The Neumann gap of a polyomino of 16 squares

· A · · · ·
· B C · · ·
· D E F · G
H I J K L M
N · O · · ·
· · P · · ·

With ∂ψ/∂n = 0 on the boundary of these 16 unit squares, the continuum −∇² has λ₁ = 0. Bound λ₂. How good are the upper bounds from its area and moments?

Bounds are rounded outwards (lower ones down, upper ones up). Widths and ratios come from the printed bounds.

Let m be the mean of ψ on a square. Over adjacent pairs, Σ(m − m′)² ≤ ∫|∇ψ|², and the variance within the squares is at most ∫|∇ψ|²/π². Adding the variances between and within them gives 1/λ₂ ≤ 1/a + 1/π², where a is the gap of the squares' graph Laplacian.

Dropping BD, DI and FK leaves a tree. Join every pair of squares by its path. By Cauchy–Schwarz, 16/a is at most the largest total length of the paths through one link.

link | smaller side | sizes | each side's summed distances to it | total length
EJ | ABCDEF | 6, 10 | 8, 19 | 6×10 + 10×8 + 6×19 = 254
JK | GKLM | 4, 12 | 6, 23 | 4×12 + 12×6 + 4×23 = 212
KL | GLM | 3, 13 | 3, 35 | 3×13 + 13×3 + 3×35 = 183
CE | ABC | 3, 13 | 3, 31 | 3×13 + 13×3 + 3×31 = 171
IJ | HIN | 3, 13 | 3, 27 | 3×13 + 13×3 + 3×27 = 159
LM | GM | 2, 14 | 1, 48 | 2×14 + 14×1 + 2×48 = 138
BC | AB | 2, 14 | 1, 44 | 2×14 + 14×1 + 2×44 = 130
HI | HN | 2, 14 | 1, 40 | 2×14 + 14×1 + 2×40 = 122
JO | OP | 2, 14 | 1, 30 | 2×14 + 14×1 + 2×30 = 102
GM | G | 1, 15 | 0, 62 | 15 + 62 = 77
AB | A | 1, 15 | 0, 58 | 15 + 58 = 73
HN | N | 1, 15 | 0, 54 | 15 + 54 = 69
OP | P | 1, 15 | 0, 44 | 15 + 44 = 59
DE | D | 1, 15 | 0, 36 | 15 + 36 = 51
EF | F | 1, 15 | 0, 36 | 15 + 36 = 51

So a ≥ 8/127 and λ₂ ≥ 0.0625. The full Laplacian has the diagonal (1, 3, 2, 3, 4, 2, 1, 2, 3, 4, 3, 2, 2, 1, 2, 1). With 0.158 taken off it, the pivots are 0.842, 1.65, 1.24, 1.94, 1.89, 1.31, 0.842, 1.84, 1.35, 1.28, −0.408, 4.29, 0.421, 0.043, 1.29, 0.064. Only K's is negative, so a > 0.158 and λ₂ ≥ 0.155. From above, try a bilinear ψ with these corner values:

  ·  −7  −7   ·   ·   ·   ·
  ·  −7  −6  −5   ·   ·   ·
  ·  −6  −5  −2   1  23  22
 −9  −7  −5   0   6  19  22
−10  −9  −4   0   9  17  21
−10 −10  −3  −3   ·   ·   ·
  ·   ·  −4  −4   ·   ·   ·

Summed from A to P, ∫|∇ψ|² = (4 + 12 + 52 + 16 + 106 + 204 + 46 + 28 + 84 + 124 + 360 + 688 + 88 + 4 + 46 + 6)/6 = 934/3, ∫ψ² = (1642 + 1302 + 754 + 1198 + 376 + 156 + 16660 + 2770 + 1446 + 244 + 684 + 6190 + 14086 + 3424 + 244 + 444)/36 = 12905/9 and ∫ψ = 0. Without its mean, ψ gives λ₂ ≤ 0.218. On triangles of diameter h, Crouzeix–Raviart elements with Liu's correction, and conforming linear ones, give these lower and upper bounds:

h | edges | lower | upper | width/upper | time
1 | 110 | 0.172 | 0.219 | 21% | 10 ms
1/2 | 412 | 0.183 | 0.202 | 9.4% | 20 ms
1/4 | 1592 | 0.1887 | 0.1959 | 3.7% | 40 ms
1/8 | 6256 | 0.1907 | 0.1936 | 1.5% | 0.3 s (also bounding λ₃ to λ₆)

From the picture's lower left corner, the centroid is (21/8, 47/16), the variances of x and y are 445/192 and 1213/768, and their covariance is −7/128. So x, less its mean, gives λ₂ ≤ 0.432, which is 2.2 times the table's 0.1936. The disc of equal area (Szegő–Weinberger) gives 1.8412²π/16 ≤ 0.666, or 3.4 times.